Proving the ground-state spin of a seven-site cluster with 11 bonds as a site energy varies

The seven sites have one orbital each, and the 11 bonds are 1–2–3–4–5–6, 1–4, 1–6, 2–5, 2–7, 3–6 and 3–7. The Hamiltonian is H = −t Σ hᵢⱼ + U Σ nᵢ↑nᵢ↓, where hᵢⱼ = Σσ (c†ᵢσ cⱼσ + h.c.) hops along a bond. Here t = −1 and U = 6, so energies are in units of |t|.

Let H(λ) be this Hamiltonian with the energy of sites 2 and 3 raised by λ. E(S) is the finite model's lowest energy with four electrons and total spin S. Which spin is lowest at each point of 0.5 ≤ λ ≤ 2?

Lower bounds are rounded down, intervals where the spin is proved are rounded inwards, and those that contain a crossing outwards. Percentages come from the printed intervals.

Values on a grid prove nothing in between, but each E is a minimum of functions linear in λ, and so is concave. It therefore lies above the chord through any two lower bounds, between their points, and below the straight line ⟨H(λ)⟩ of any one trial state, whose slope is that state's occupation of the shifted sites. The lower bounds below come from verified Cholesky factorizations (the numbers of multiplets are 196 for S = 0 and 210 for S = 1; 0.2 s in all), and the lines from the lowest state at each point, rounded upwards.

λ | E(0) ≥ | line above E(0) | E(1) ≥ | line above E(1) | other spins ≥
0.5 | −5.6857 | −6.3074 + 1.2436λ | −5.4547 | −5.8929 + 0.8766λ | −3.9043
1.1 | −4.9915 | −6.1676 + 1.0693λ | −4.9791 | −5.7619 + 0.7118λ | −3.5881
1.14 | −4.9490 | −6.1544 + 1.0575λ | −4.9508 | −5.7504 + 0.7015λ | −3.5698
1.2 | −4.8934 | −5.7359 + 0.7022λ | −4.9092 | −5.7326 + 0.6863λ | −3.5429
1.5 | −4.6945 | −5.6318 + 0.6249λ | −4.7144 | −5.6348 + 0.6137λ | −3.4183
2 | −4.4112 | −5.4345 + 0.5118λ | −4.4350 | −5.4488 + 0.507λ | −3.2429

The lines above E(0) from λ = 0.5 and 1.1 meet at λ ≈ 0.802, at a height of −5.3100. The nearest rival chord, under E(1), is at −5.2153 there and clears both ends too, so S = 0 on that whole interval. Between λ = 1.1 and 1.14, the chord under E(1) minus the line −6.1676 + 1.0693λ above E(0) goes from 0.01227 to −0.002202, which gives S = 0 from 1.1 up to 1.133. Between λ = 1.14 and 1.1, the chord under E(0) minus the line −5.7504 + 0.7015λ above E(1) goes from 0.00169 to −0.01275, which gives S = 1 from 1.14 down to 1.1354. The points were chosen one at a time, each near the middle of a long stretch that was still open. Using every interval's chords and the lines from its two ends, they decide this much:

point added | proved | share of the range left open
0.5 and 2 | S = 0 on (0.5, 0.9); S = 1 on (1.94, 2) | 69%
1.5 | S = 0 on (0.5, 0.95); S = 1 on (1.45, 2) | 33%
1.2 | S = 0 on (0.5, 0.99); S = 1 on (1.17, 2) | 12%
1.1 | S = 0 on (0.5, 1.133); S = 1 on (1.147, 2) | 0.93%
1.14 | S = 0 on (0.5, 1.1344); S = 1 on (1.1354, 2) | 0.067%

The singlet and the triplet cross somewhere in 1.1344 ≤ λ ≤ 1.1354. At λ = 1.14 their lines' slopes are 1.0575 and 0.7015, so raising λ favours the triplet.